The quadrupole moment Θ_xx of cyclic S₂N₂ from density matrices under an energy cap

S₂N₂ is a rhombus with S on the y axis and N on the z axis. It has S–N = 1.67 Å and ∠NSN = 90°. Ĥ is the Coulomb Hamiltonian of 8 electrons (38 more are frozen) in 8 orbitals: 5b₂u² 4b₁u² 2b₁g² 1b₂g² of Hartree–Fock (RHF) in cc-pVDZ, and the lowest 4 of the 5 virtual combinations closest to the STO-3G space. Its rounded integrals define a finite-basis problem, not the continuum one. Energies are in mEh, with totals counted from E(RHF) = −903.806 Eh. The Fock levels are 5b₂u −469 (70% on S), 4b₁u −448 (91% on N), 2b₁g −388 (100% on S), 1b₂g −387 (100% on N), 3b₃u 87 (57% on N), 5b₁u 224 (71% on S), 6b₂u 355 (51% on S) and 3b₃g 395 (54% on S). Percentages are uncertified weights of orbitals on sets of like atoms and, below, of vectors in excitations i → a of the RHF determinant (only the largest are listed).

ψ is the lowest of 258 ¹Ag states (in D₂h), and A is the quadrupole moment Θ_xx, ½Σq(3x² − r²) over all charges q, about the centre of nuclear charge (in ea₀²). Operators are projected on these states. Enclose ⟨A⟩ in ψ by semidefinite programs over the 196 elements of the one- and two-electron density matrices, given the electron number N, the spin S and an upper bound U on the energy. Bounds are rounded outwards. Widths are taken from the printed bounds; other table entries, intermediate steps and diagnostics use unrounded values.

The one-electron matrix of A has the rounded eigenvalues 0.83, 1.31, 1.82, 2.38, 3.22, 3.5, 3.85, 4.53, and the nuclei and frozen electrons add −21.23. Filling the unrounded ones from either end with 4 pairs gives A₋ = −8.6 ≤ A ≤ A₊ = 9. Shell by shell, RHF gives −21.227 (nuclei and frozen electrons) + 2×4.484 (5b₂u) + 2×3.843 (4b₁u) + 2×0.832 (2b₁g) + 2×1.308 (1b₂g) ≈ −0.29. Every state has ⟨O†O⟩ ≥ 0 for O ~ aa (D), a†a† (Q) and a†a (G), and ⟨O†O + OO†⟩ ≥ 0 for aaa (T1) and a†aa (T2). For O ~ a†a that keep its spin and spatial symmetry, the eigenstate ψ also obeys 2 Brillouin equations ⟨[Ĥ, O]⟩ = 0 (B) and, being the lowest, stability, ⟨[O†, [Ĥ, O]]⟩ ≥ 0 (St). So ⟨A⟩ lies between the extremes of A over all density matrices that pass these tests and have ⟨Ĥ⟩ ≤ U; no gap is needed. With U = −58.34, from full CI, verified dual solutions give these intervals, whose widths are in units of 0.0250, the distance from RHF's −0.2919 to the uncertified true −0.2669:
conditions | largest block | seconds | energy ≥ | ⟨A⟩ | width
D and occupations ≤ 2 | 10 | 0.40 | −1539 | [−8.6, 9.0] | 700
DQ | 10 | 0.39 | −856 | [−3.7, 3.7] | 300
DQG | 12 | 0.72 | −66.7 | [−0.44, −0.08] | 14
DQG + B | 12 | 0.73 | −66.7 | [−0.40, −0.11] | 12
DQG + T1 + T2 | 74 | 11 | −58.63 | [−0.297, −0.238] | 2.4
DQG + T1 + T2 + B | 74 | 10 | −58.63 | [−0.286, −0.247] | 1.6

B removes 19% of the DQG width. It cannot raise the energy bound, since the relaxed set is closed under orbital rotations. T1 and T2 take the distance from that bound to U from 8.36 to 0.29, for which a square-root law predicts a width of 0.36×√(0.29/8.36) ≈ 0.067; it is 0.059. Keeping occupations between 0 and 2, DQG + B gives [−0.51, −0.06] without D, [−0.61, 0.00] without Q and [−3.6, 3.7] without G.

On states of this N and S, with the squares O†O sorted by O's spin, the DQG certificates read, with rounded multipliers, A + 0.44 ⪰ 0.0132(U − Ĥ) + squares, whose mean in ψ includes 55% from singlet G, 17% from triplet G and 11% from singlet D; and −0.08 − A ⪰ 0.0114(U − Ĥ) + squares, whose mean in ψ includes 57% from singlet G, 18% from triplet G and 11% from singlet Q. DQG's extreme one-electron density matrices (uncertified) differ most in:
element | of A | at the minimum | in ψ | at the maximum
5b₂u–6b₂u | 0.32 | −0.173 | −0.042 | 0.032
3b₃u | 1.82 | 0.124 | 0.129 | 0.193
1b₂g | 1.31 | 1.907 | 1.896 | 1.847
2b₁g | 0.83 | 1.977 | 1.974 | 1.919
The minimum has |⟨[Ĥ, O]⟩| = 150 for the rotation of 5b₂u into 6b₂u, and a violated doublet T2 condition, led by a†(3b₃g) a(3b₃g) a(5b₂u). The maximum has |⟨[Ĥ, O]⟩| = 100 for the rotation of 5b₂u into 6b₂u, and a violated doublet T2 condition, led by a†(2b₁g) a(2b₁g) a(3b₃u).

Looser caps give these intervals, beside the extremes over genuine states under the same cap:
cap U | all ¹Ag states (uncertified) | DQG | DQG + B | DQG + B + St
none | – | [−8.6, 9.0] | [−8.5, 8.8] | [−6.6, 8.8]
0 (RHF) | [−0.9, 0.3] | [−1.1, 0.5] | [−1.0, 0.5] | [−1.0, 0.5]
−56.6 (CISD) | [−0.34, −0.20] | [−0.47, −0.06] | [−0.41, −0.09] | [−0.41, −0.09]
−58.34 (full CI) | [−0.272, −0.261] | [−0.44, −0.08] | [−0.40, −0.11] | [−0.40, −0.11]

With no cap, B and St leave 88% of DQG's interval, and B alone 98%. The RHF value, −0.2919, is first excluded by DQG + T1 + T2 + B, and that proves that correlation in this space raises ⟨A⟩ by 0.005 to 0.045 ea₀². ⟨A⟩ is negative, as DQG is the first to prove.